The Neumann gap of a polyomino of 22 squares

· · A B C · ·
· D E F G H I
· J K L M N O
P Q · · · · R
· S · · · · T
U V · · · · ·

With ∂ψ/∂n = 0 on the boundary of these 22 unit squares, the continuum −∇² has λ₁ = 0. Bound λ₂. How good are the upper bounds from its area and moments?

Bounds are rounded outwards (lower ones down, upper ones up). Widths and ratios come from the printed bounds.

Let m be the mean of ψ on a square. Over adjacent pairs, Σ(m − m′)² ≤ ∫|∇ψ|², and the variance within the squares is at most ∫|∇ψ|²/π². Adding the variances between and within them gives 1/λ₂ ≤ 1/a + 1/π², where a is the gap of the squares' graph Laplacian.

Dropping AE, CG, DJ, EK, GM, HN and IO leaves a tree. Join every pair of squares by its path. By Cauchy–Schwarz, 22/a is at most the largest total length of the paths through one link.

link | smaller side | sizes | each side's summed distances to it | total length
FL | ABCDEFGHI | 9, 13 | 14, 40 | 9×13 + 13×14 + 9×40 = 659
KL | JKPQSUV | 7, 15 | 18, 38 | 7×15 + 15×18 + 7×38 = 641
JK | JPQSUV | 6, 16 | 12, 53 | 6×16 + 16×12 + 6×53 = 606
JQ | PQSUV | 5, 17 | 7, 69 | 5×17 + 17×7 + 5×69 = 549
LM | MNORT | 5, 17 | 10, 48 | 5×17 + 17×10 + 5×48 = 495
MN | NORT | 4, 18 | 6, 65 | 4×18 + 18×6 + 4×65 = 440
QS | SUV | 3, 19 | 3, 87 | 3×19 + 19×3 + 3×87 = 375
NO | ORT | 3, 19 | 3, 83 | 3×19 + 19×3 + 3×83 = 363
FG | GHI | 3, 19 | 3, 61 | 3×19 + 19×3 + 3×61 = 297
BF | ABC | 3, 19 | 2, 62 | 3×19 + 19×2 + 3×62 = 281
SV | UV | 2, 20 | 1, 106 | 2×20 + 20×1 + 2×106 = 272
OR | RT | 2, 20 | 1, 102 | 2×20 + 20×1 + 2×102 = 264
GH | HI | 2, 20 | 1, 80 | 2×20 + 20×1 + 2×80 = 220
EF | DE | 2, 20 | 1, 64 | 2×20 + 20×1 + 2×64 = 188
UV | U | 1, 21 | 0, 126 | 21 + 126 = 147
RT | T | 1, 21 | 0, 122 | 21 + 122 = 143
HI | I | 1, 21 | 0, 100 | 21 + 100 = 121
PQ | P | 1, 21 | 0, 92 | 21 + 92 = 113
DE | D | 1, 21 | 0, 84 | 21 + 84 = 105
AB | A | 1, 21 | 0, 82 | 21 + 82 = 103
BC | C | 1, 21 | 0, 82 | 21 + 82 = 103

So a ≥ 22/659 and λ₂ ≥ 0.0332. The full Laplacian has the diagonal (2, 3, 2, 2, 4, 4, 4, 3, 2, 3, 3, 3, 3, 3, 3, 1, 3, 2, 2, 1, 1, 2). With 0.0818 taken off it, the pivots are 1.92, 2.40, 1.50, 1.92, 2.73, 2.79, 2.59, 2.53, 1.52, 2.27, 1.75, 1.48, 1.22, 0.950, 0.00081, 0.918, −1414, 2.31, 1.54, 0.380, 0.918, 7.6×10⁻⁵. Only Q's is negative, so a > 0.0818 and λ₂ ≥ 0.0811. From above, try a bilinear ψ with these corner values:

  ·   ·  −1  −2  −4  −5   ·   ·
  ·   3   1  −2  −4  −7 −11 −12
  ·   5   3  −1  −5  −8 −11 −12
 14  11   7   0  −5  −9 −13 −14
 13  15  16   ·   ·   · −16 −16
 24  22  21   ·   ·   · −17 −17
 24  23  23   ·   ·   ·   ·   ·

Summed from A to V, ∫|∇ψ|² = (34 + 24 + 34 + 48 + 88 + 58 + 60 + 76 + 6 + 208 + 228 + 124 + 76 + 88 + 30 + 40 + 292 + 40 + 220 + 6 + 16 + 16)/6 = 302, ∫ψ² = (52 + 336 + 916 + 348 + 46 + 352 + 1326 + 3118 + 4764 + 1624 + 294 + 334 + 1678 + 3826 + 5640 + 6334 + 5542 + 7852 + 12430 + 9804 + 19468 + 17830)/36 = 5773/2 and ∫ψ = −3/4. Without its mean, ψ gives λ₂ ≤ 0.105. On triangles of diameter h, Crouzeix–Raviart elements with Liu's correction, and conforming linear ones, give these lower and upper bounds:

h | edges | lower | upper | width/upper | time
1 | 148 | 0.087 | 0.106 | 18% | 10 ms
1/2 | 560 | 0.0922 | 0.0995 | 7.3% | 20 ms
1/4 | 2176 | 0.0943 | 0.0972 | 3.0% | 50 ms
1/8 | 8576 | 0.0952 | 0.0964 | 1.2% | 0.4 s (also bounding λ₃ to λ₆)

From the picture's lower left corner, the centroid is (7/2, 38/11), the variances of x and y are 49/12 and 805/363, and their covariance is 9/11. So 3x + y, less its mean, gives λ₂ ≤ 0.228, which is 2.4 times the table's 0.0964. The disc of equal area (Szegő–Weinberger) gives 1.8412²π/22 ≤ 0.485, or 5.0 times.